Frustration among 13 commuting Pauli strings on six qubits

Each site has a spin ½ with Pauli matrices X, Y, Z, and a string is a product of these. Using the relations among its commuting terms, find the lowest eigenvalue E₀ of
  (a) H = Z₁X₂ + 2Z₃X₄ + 2Z₃X₅ − 2Z₃X₆ − 2X₄X₅ + 2X₄X₆ + X₅X₆ + Y₁Y₂Z₃ − 2X₁Z₂Z₃ + Y₁Y₂X₄ − 2X₁Z₂X₄ − Y₁Y₂X₅ − 2X₁Z₂X₆
  (b) H = −5Y₁Z₂ − 5X₃Z₄ − 2X₃Y₅ − 2X₃Y₆ − 4Z₄Y₅ + 3Z₄Y₆ − 3Y₅Y₆ − 3X₁Y₂X₃ + 4Z₁X₂Z₄ − 3X₁Y₂Z₄ + 5Z₁X₂Y₅ − 4X₁Y₂Y₅ + 2X₃Z₄Y₅Y₆
  (c) H = X₁Z₂ − Y₃Z₄ + Y₃X₅ − Y₃X₆ − Z₄X₅ + Z₄X₆ − X₅X₆ − Y₁Y₂Y₃ + Z₁X₂Y₃ − Y₁Y₂Z₄ − Z₁X₂Z₄ + Y₁Y₂X₆ − X₁Z₂Z₄X₆
  (d) H = −3Z₁X₂ + Z₃X₄ − 2Z₃X₅ − 2Z₃Z₆ + X₄X₅ − 3X₄Z₆ − 3X₅Z₆ + 3Y₁Y₂Z₃ − 2X₁Z₂Z₃ − 3X₁Z₂X₅ − 3Y₁Y₂X₅ − 3Y₁Y₂Z₆ − 3Z₁X₂Z₃X₅

(a) Give each string the sign that H favours: g₁ = −Z₁X₂, g₂ = −Z₃X₄, g₃ = −Z₃X₅, g₄ = Z₃X₆, g₅ = X₄X₅, g₆ = −X₄X₆, g₇ = −X₅X₆, g₈ = −Y₁Y₂Z₃, g₉ = X₁Z₂Z₃, g₁₀ = −Y₁Y₂X₄, g₁₁ = X₁Z₂X₄, g₁₂ = Y₁Y₂X₅, g₁₃ = X₁Z₂X₆. With the projectors uₖ = (1 − gₖ)/2,
  H = −21 + 2u₁ + 4u₂ + 4u₃ + 4u₄ + 4u₅ + 4u₆ + 2u₇ + 2u₈ + 4u₉ + 2u₁₀ + 4u₁₁ + 2u₁₂ + 4u₁₃.

Where a product is −1, at least one factor is −1. Among the frustrated products are
  g₅g₁₀g₁₂ = (−Y₁Y₂X₅)(Y₁Y₂X₅) = −1, so u₅ + u₁₀ + u₁₂ ≥ 1
  g₆g₁₁g₁₃ = (−X₁Z₂X₆)(X₁Z₂X₆) = −1, so u₆ + u₁₁ + u₁₃ ≥ 1
With weights 2 and 4 they add up to 2u₅ + 4u₆ + 2u₁₀ + 4u₁₁ + 2u₁₂ + 4u₁₃ ≥ 6. No coefficient exceeds H's, so E₀ ≥ −21 + 6 = −15.

The strings g₁, g₂, g₃, g₄ and g₈ are independent, so some state has g₁ = g₂ = g₃ = g₄ = g₈ = 1. In it
  g₅ = g₂g₃ = 1
  g₆ = g₂g₄ = 1
  g₇ = g₃g₄ = 1
  g₉ = g₁g₈ = 1
  g₁₀ = −g₂g₈ = −1
  g₁₁ = −g₁g₂g₈ = −1
  g₁₂ = g₃g₈ = 1
  g₁₃ = g₁g₄g₈ = 1
It pays for g₁₀ and g₁₁, and has energy −21 + 2 + 4 = −15. The bounds meet, so E₀ = −15.

(b) Let g₁ = Y₁Z₂, g₂ = X₃Z₄, g₃ = X₃Y₅, g₄ = X₃Y₆, g₅ = Z₄Y₅, g₆ = −Z₄Y₆, g₇ = Y₅Y₆, g₈ = X₁Y₂X₃, g₉ = −Z₁X₂Z₄, g₁₀ = X₁Y₂Z₄, g₁₁ = −Z₁X₂Y₅, g₁₂ = X₁Y₂Y₅, g₁₃ = −X₃Z₄Y₅Y₆. Then
  H = −45 + 10u₁ + 10u₂ + 4u₃ + 4u₄ + 8u₅ + 6u₆ + 6u₇ + 6u₈ + 8u₉ + 6u₁₀ + 10u₁₁ + 8u₁₂ + 4u₁₃.

Among the frustrated products are
  g₂g₄g₆ = (Z₄Y₆)(−Z₄Y₆) = −1, so u₂ + u₄ + u₆ ≥ 1
  g₂g₇g₁₃ = (X₃Z₄Y₅Y₆)(−X₃Z₄Y₅Y₆) = −1, so u₂ + u₇ + u₁₃ ≥ 1
  g₄g₅g₁₃ = (X₃Z₄Y₅Y₆)(−X₃Z₄Y₅Y₆) = −1, so u₄ + u₅ + u₁₃ ≥ 1
  g₅g₆g₇ = (−Y₅Y₆)(Y₅Y₆) = −1, so u₅ + u₆ + u₇ ≥ 1
With weights 1, 1, 3 and 5 they add up to 2u₂ + 4u₄ + 8u₅ + 6u₆ + 6u₇ + 4u₁₃ ≥ 10, so E₀ ≥ −45 + 10 = −35.

The strings g₁, g₂, g₃, g₄ and g₈ are independent, so some state has g₁ = g₂ = g₃ = g₄ = g₈ = 1. In it
  g₅ = g₂g₃ = 1
  g₆ = −g₂g₄ = −1
  g₇ = g₃g₄ = 1
  g₉ = g₁g₂g₈ = 1
  g₁₀ = g₂g₈ = 1
  g₁₁ = g₁g₃g₈ = 1
  g₁₂ = g₃g₈ = 1
  g₁₃ = −g₂g₃g₄ = −1
It pays for g₆ and g₁₃, and has energy −45 + 6 + 4 = −35. The bounds meet, so E₀ = −35.

(c) Let g₁ = −X₁Z₂, g₂ = Y₃Z₄, g₃ = −Y₃X₅, g₄ = Y₃X₆, g₅ = Z₄X₅, g₆ = −Z₄X₆, g₇ = X₅X₆, g₈ = Y₁Y₂Y₃, g₉ = −Z₁X₂Y₃, g₁₀ = Y₁Y₂Z₄, g₁₁ = Z₁X₂Z₄, g₁₂ = −Y₁Y₂X₆, g₁₃ = X₁Z₂Z₄X₆. Then
  H = −13 + 2u₁ + 2u₂ + 2u₃ + 2u₄ + 2u₅ + 2u₆ + 2u₇ + 2u₈ + 2u₉ + 2u₁₀ + 2u₁₁ + 2u₁₂ + 2u₁₃.

Among the frustrated products are
  g₂g₃g₅ = (−Z₄X₅)(Z₄X₅) = −1, so u₂ + u₃ + u₅ ≥ 1
  g₂g₄g₆ = (Z₄X₆)(−Z₄X₆) = −1, so u₂ + u₄ + u₆ ≥ 1
  g₃g₄g₇ = (−X₅X₆)(X₅X₆) = −1, so u₃ + u₄ + u₇ ≥ 1
  g₅g₆g₇ = (−X₅X₆)(X₅X₆) = −1, so u₅ + u₆ + u₇ ≥ 1
  g₁₁g₁₂g₁₃ = (−X₁Z₂Z₄X₆)(X₁Z₂Z₄X₆) = −1, so u₁₁ + u₁₂ + u₁₃ ≥ 1
With weights 1, 1, 1, 1 and 2 they add up to 2u₂ + 2u₃ + 2u₄ + 2u₅ + 2u₆ + 2u₇ + 2u₁₁ + 2u₁₂ + 2u₁₃ ≥ 6, so E₀ ≥ −13 + 6 = −7.

The strings g₁, g₂, g₃, g₄ and g₈ are independent, so some state has g₁ = g₂ = g₃ = g₈ = 1, g₄ = −1. In it
  g₅ = −g₂g₃ = −1
  g₆ = −g₂g₄ = 1
  g₇ = −g₃g₄ = 1
  g₉ = g₁g₈ = 1
  g₁₀ = g₂g₈ = 1
  g₁₁ = −g₁g₂g₈ = −1
  g₁₂ = −g₄g₈ = 1
  g₁₃ = −g₁g₂g₄ = 1
It pays for g₄, g₅ and g₁₁, and has energy −13 + 2 + 2 + 2 = −7. The bounds meet, so E₀ = −7.

(d) Let g₁ = Z₁X₂, g₂ = −Z₃X₄, g₃ = Z₃X₅, g₄ = Z₃Z₆, g₅ = −X₄X₅, g₆ = X₄Z₆, g₇ = X₅Z₆, g₈ = −Y₁Y₂Z₃, g₉ = X₁Z₂Z₃, g₁₀ = X₁Z₂X₅, g₁₁ = Y₁Y₂X₅, g₁₂ = Y₁Y₂Z₆, g₁₃ = Z₁X₂Z₃X₅. Then
  H = −32 + 6u₁ + 2u₂ + 4u₃ + 4u₄ + 2u₅ + 6u₆ + 6u₇ + 6u₈ + 4u₉ + 6u₁₀ + 6u₁₁ + 6u₁₂ + 6u₁₃.

Among the frustrated products are
  g₂g₄g₆ = (−X₄Z₆)(X₄Z₆) = −1, so u₂ + u₄ + u₆ ≥ 1
  g₃g₈g₁₁ = (−Y₁Y₂X₅)(Y₁Y₂X₅) = −1, so u₃ + u₈ + u₁₁ ≥ 1
  g₄g₈g₁₂ = (−Y₁Y₂Z₆)(Y₁Y₂Z₆) = −1, so u₄ + u₈ + u₁₂ ≥ 1
  g₅g₆g₇ = (−X₅Z₆)(X₅Z₆) = −1, so u₅ + u₆ + u₇ ≥ 1
With weights 2, 4, 2 and 2 they add up to 2u₂ + 4u₃ + 4u₄ + 2u₅ + 4u₆ + 2u₇ + 6u₈ + 4u₁₁ + 2u₁₂ ≥ 10, so E₀ ≥ −32 + 10 = −22.

The strings g₁, g₂, g₃, g₄ and g₈ are independent, so some state has g₁ = g₃ = g₄ = 1, g₂ = g₈ = −1. In it
  g₅ = g₂g₃ = −1
  g₆ = −g₂g₄ = 1
  g₇ = g₃g₄ = 1
  g₉ = −g₁g₈ = 1
  g₁₀ = −g₁g₃g₈ = 1
  g₁₁ = −g₃g₈ = 1
  g₁₂ = −g₄g₈ = 1
  g₁₃ = g₁g₃ = 1
It pays for g₂, g₅ and g₈, and has energy −32 + 2 + 2 + 6 = −22. The bounds meet, so E₀ = −22.